The transverse-field Ising model on an 11-site fragment of the triangular lattice, at Γ = 1

With Pauli matrices on 11 sites, H = C − Γ Σ Xᵢ and C = Σ J ZᵢZⱼ over 19 bonds:
J = 1 on the path 1–2–…–5, 1–3, 3–5, 4–6, 4–7, 5–7, 5–8, 6–7, 6–9, 7–8, 7–9, 7–10, 8–10, 9–10, 9–11, 10–11
Bound the lowest energy E₀.

Bounds are rounded outwards (lower ones down, upper ones up), and the values g(b) are rounded down before they are summed. Errors come from the printed bounds.

C is least, −9, in 6 configurations, such as {1,2,4,5,9,10} down, which frustrates 1–2, 4–5, 6–7, 7–8, 9–10. So −9 − 11×1 = −20 ≤ E₀ ≤ −11, the energy with every X = 1. Give each site half of its bonds' energy, of size at most ½Σ|J|. Xᵢ anticommutes with that, so E₀ ≥ −3×√(1² + 1²) − 2×√(1² + 1.5²) − 5×√(1² + 2²) − √(1² + 3²) ≥ −22.191. That ignores frustration. Sharing out only 0.3C, and bounding the rest by C's minimum, E₀ ≥ −0.7×9 − 3×√(1² + 0.3²) − 2×√(1² + 0.45²) − 5×√(1² + 0.6²) − √(1² + 0.9²) ≥ −18.802.

No off-diagonal element is positive, so E₀ ≥ min Hψ/ψ over configurations, for any ψ > 0 (Barta). Take ψ = r^(C/2) with r = 0.731. If flipping site i raises C by 2bᵢ, then Hψ/ψ = Σ g(bᵢ) with g(b) = −b/2 − 0.731ᵇ, which is at least −3.153 at b = 6, −2.286 at 4, −1.891 at 3, −1.535 at 2, −1.231 at 1, −1 at 0, −0.868 at −1, −0.872 at −2, −1.061 at −3, −1.503 at −4, −3.554 at −6. The worst configuration at each value of C:
C | configurations | down spins of the worst | Hψ/ψ
−9 | 6 | {1,2,4,5,9,10} | g(4) + 6g(2) + 2g(1) + 2g(0) ≥ −15.958
−7 | 108 | {1,2,4,5,6,9,10} | 2g(4) + 3g(2) + g(1) + 4g(0) + g(−1) ≥ −15.276
−5 | 278 | {1,2,4,5,6,8,9,10} | g(6) + g(4) + g(2) + 6g(0) + 2g(−1) ≥ −14.71
−3 | 324 | {4,8,9} | 2g(4) + g(3) + g(1) + 4g(0) + 3g(−2) ≥ −14.31
−1 | 398 | {1,4,9} | 2g(4) + g(2) + g(1) + 3g(0) + 3g(−2) + g(−3) ≥ −14.015
1 | 360 | {1,2,4,5,6,7,9,10} | g(4) + g(3) + g(2) + 4g(0) + 2g(−2) + g(−3) + g(−4) ≥ −14.02
3 | 198 | {1,2,4,5} | g(4) + 2g(2) + 2g(0) + 2g(−1) + 2g(−2) + 2g(−4) ≥ −13.842
5 | 184 | {3,6} | g(4) + g(3) + 3g(0) + 3g(−2) + g(−3) + 2g(−4) ≥ −13.86
7 | 98 | {1,2,4…10} | g(4) + g(2) + 2g(0) + 4g(−2) + 2g(−3) + g(−6) ≥ −14.985
9 | 44 | {1,6} | g(3) + g(2) + g(0) + 4g(−2) + g(−3) + 3g(−4) ≥ −13.484
11 | 34 | {3} | g(4) + 2g(0) + 3g(−2) + 2g(−3) + 2g(−4) + g(−6) ≥ −15.584
13 | 4 | {6} | g(3) + 5g(−2) + g(−3) + 4g(−4) ≥ −13.324
15 | 10 | {1} | g(2) + g(0) + 2g(−2) + 2g(−3) + 4g(−4) + g(−6) ≥ −15.967
19 | 2 | {} | 3g(−2) + 2g(−3) + 5g(−4) + g(−6) ≥ −15.807
So Barta's bound is E₀ ≥ −15.967.

The eigenvector certifies −14.07366 ≤ E₀ ≤ −14.07365. It has mean X ≈ 0.80, and weight ≈ 0.093 on the 6 minima of C. Optimized Barta and Rayleigh bounds, with sizes counted after symmetry, and errors from that upper end relative to the 3.07365 that it gains below −11:
  log ψ ∝ C (1 parameter): −15.955 (61%) and −13.927 (4.8%)
  a weight per bond (11 parameters): −15.121 (34%) and −13.967 (3.5%)
  + ZᵢZⱼ at distance 2 (21 parameters): −14.417 (11%) and −14.057 (0.54%)
  + all ZᵢZⱼ (28 parameters): −14.355 (9.2%) and −14.0675 (0.20%)
  + any function of each bᵢ (39 parameters, 0.2 s): −14.198 (4.0%) and −14.0715 (0.070%)
Minimizing ⟨H⟩ subject only to ⟨O†O⟩ ≥ 0 needs no enumeration. It gives −14.585 (17%; 91 moments) with O spanned by 1 and single Paulis, −14.584 (17%; 223 moments) with bond ZZ too and −14.097 (0.76%; 1464 moments, 1 s) with all bond strings.

The two simple lower bounds at other fields, each retuned, with wC shared out among the sites and the rest bounded by C's minimum:
Γ | w | anticommutation ≥ | r | Barta ≥ | E₀ ≤
0.25 | 0.05 | −11.48 | 0.55 | −10.26 | −9.53
3 | 0.85 | −38.41 | 0.8684 | −35.50 | −34.30
10 | 1 | −111.81 | 0.9535 | −110.89 | −110.44